Ground-state bootstrap of a double well coupled to two harmonic modes

On the whole of ℝ³, with ħ = 1, H = ½(p_x² + p_y² + p_z²) + V and
  V = (x² − 1)² + (y − x²)² + 3(z − x²/4)².
Bound the ground energy E₀ on both sides.

Bounds, including derived ones, are rounded outwards (lower ones down, upper ones up). Widths and growth factors come from the printed numbers, and keep two significant digits.

Expanded, V = 2.1875x⁴ − 2x²y − 1.5x²z − 2x² + y² + 3z² + 1. The ground state is invariant under x → −x. The partial derivatives of V are
  V_x = 8.75x³ − 4xy − 3xz − 4x
  V_y = −2x² + 2y
  V_z = −1.5x² + 6z
Stationarity, ⟨[H, O]⟩ = 0, gives
  O = xp_x: ⟨p_x²⟩ = 8.75⟨x⁴⟩ − 4⟨x²y⟩ − 3⟨x²z⟩ − 4⟨x²⟩
  O = yp_y: ⟨p_y²⟩ = −2⟨x²y⟩ + 2⟨y²⟩
  O = zp_z: ⟨p_z²⟩ = −1.5⟨x²z⟩ + 6⟨z²⟩
  O = p_y: −2⟨x²⟩ + 2⟨y⟩ = 0
  O = p_z: −1.5⟨x²⟩ + 6⟨z⟩ = 0
So E₀ = ⟨ε⟩, with ε = 6.5625x⁴ − 5x²y − 3.75x²z − 4x² + 2y² + 6z² + 1.

Every state has ⟨O†O⟩ ≥ 0, and the ground state also has ⟨O†[H, O]⟩ ≥ 0, as O cannot lower its energy. For O = ∂_x + W, with a polynomial W, these are ⟨P⟩ ≥ 0 and ⟨N⟩ ≥ 0, where
  P = xV_x + W² − W_x, N = ½V_xx − 2WV_x + 0.5|∇W|², and likewise in the other variables.

From below:
  O = ∂_x + 0.5x: P₁ = 8.75x⁴ − 4x²y − 3x²z − 3.75x² − 0.5
  O = ∂_y + 1.4y − 1.4x²: P₂ = 1.96x⁴ − 5.92x²y + 3.96y² − 1.4
  O = ∂_z + 2.4z − 0.6x²: P₃ = 0.36x⁴ − 4.38x²z + 11.76z² − 2.4
  ε − 0.5P₁ − 0.5P₂ − 0.5P₃ = 1.0275x⁴ − 0.04x²y − 0.06x²z − 2.125x² + 0.02y² + 0.12z² + 3.15
This equals 2 + vᵀGv, where the positive pivots of G's Gaussian elimination show that it is a sum of squares:
  v = (z, y, x², 1), G = [0.12, 0, −0.03, 0; 0, 0.02, −0.02, 0; −0.03, −0.02, 1.0275, −1.0625; 0, 0, −1.0625, 1.15], pivots ≈ 0.12, 0.020, 1.0, 0.021
Hence E₀ ≥ 2.

From above:
  O = ∂_x + 4x: N₄ = −70x⁴ + 32x²y + 24x²z + 45.125x² − 2y − 1.5z + 6
  O = ∂_y + 1.4y: N₅ = 5.6x²y − 5.6y² + 1.98
  O = ∂_z + 2.4z: N₆ = 7.2x²z − 28.8z² + 5.88
  −ε − 0.094N₄ − 0.36N₅ − 0.21N₆ − 0.09V_y − 0.02V_z = 0.0175x⁴ − 0.024x²y − 0.018x²z − 0.03175x² + 0.016y² + 0.048z² + 0.008y + 0.021z − 3.5116
This equals −3.55 + vᵀGv:
  v = (z, y, x², 1), G = [0.048, 0, −0.009, 0.0105; 0, 0.016, −0.012, 0.004; −0.009, −0.012, 0.0175, −0.015875; 0.0105, 0.004, −0.015875, 0.0384], pivots ≈ 0.048, 0.016, 0.0068, 0.018
Hence E₀ ≤ 3.55.

Give weight 1 to x and weight 2 to y, z and each momentum. Both conditions, for all O up to a total weight, and stationarity, for products of two such O, form a semidefinite program in the moments. Its least and greatest ⟨H⟩ bound E₀, and its duals are checked exactly. The width between the bounds is relative to the zero-point energy, E₀ − min V ≈ 3.05.

constraints | free moments | lower | upper | width | seconds
⟨V⟩ with position moments only | 9 | 0 | none | — | 0.01
weight 2, without ⟨O†[H, O]⟩ ≥ 0 | 6 | 2.05 | none | — | 0.02
weight 2 (8 operators) | 6 | 2.05 | 3.51 | 0.48 | 0.04
weight 3 (14 operators) | 15 | 3.019 | 3.31 | 0.095 | 0.06
weight 4 (35 operators) | 31 | 3.04576 | 3.0472 | 4.7×10⁻⁴ | 0.3
weight 5 (56 operators) | 69 | 3.0460194 | 3.0460271 | 2.5×10⁻⁶ | 1
weight 6 (112 operators) | 107 | 3.04602335 | 3.04602337 | 6.6×10⁻⁹ | 11

Trial states give E₀ ≤ 3.130 (Hartree product) and E₀ ≤ 3.0460263 (24 oscillator states a variable). The bootstrap's upper bound passes the first at weight 4.

With constraints left out at weight 4, each bound's distance from the opposite end of the best interval, [3.04602335, 3.04602337], grows by the factor in brackets:

restriction | lower | upper
no product of two momenta | 3.0420 (×15) | 3.076 (×25)
no O above weight 2 mixes variables | 2.995 (×190) | 3.27 (×190)
⟨O†O⟩ only to weight 3 | 3.0415 (×17) | 3.068 (×19)
no O of weight 4 acts on x | 3.021 (×95) | 3.30 (×220)
no O of weight 4 acts on y | 3.04503 (×3.8) | 3.070 (×20)

The same constraints bound other means. The further columns are uncertified.

mean of | certified at weight 4 | a loose optimum at weight 2, without ⟨O†[H, O]⟩ ≥ 0 | Hartree product state
y | [0.44945, 0.45022] | 1.06 | 0.40
z | [0.11236, 0.11256] | 0.26 | 0.099
x² | [0.44945, 0.45022] | 1.056 | 0.40
y² | [0.61153, 0.61226] | 1.47 | 0.51
z² | [0.22197, 0.22203] | 0.27 | 0.21
x²y² | [0.3734, 0.3745] | not fixed | 0.20
yz | [0.06719, 0.06738] | 0.28 | 0.039
x²z² | [0.10891, 0.10913] | not fixed | 0.085
x⁴ | [0.4580, 0.4592] | 1.115 | 0.36

The loose optimum has ⟨x⁴⟩/⟨x²⟩² = 1.00, as if |x| took a single value, while the true ratio is in [2.259, 2.274]. The covariance of x² and y² is in [0.0977, 0.0997], so they are correlated. O = x + 0.41xy + 0.15xz − 0.19x³ has zero mean, ⟨O[H, O]⟩ ≤ 0.5471 and ⟨O²⟩ ≥ 0.5692, so E₁ − E₀ ≤ 0.962 (diagonalization gives 0.933).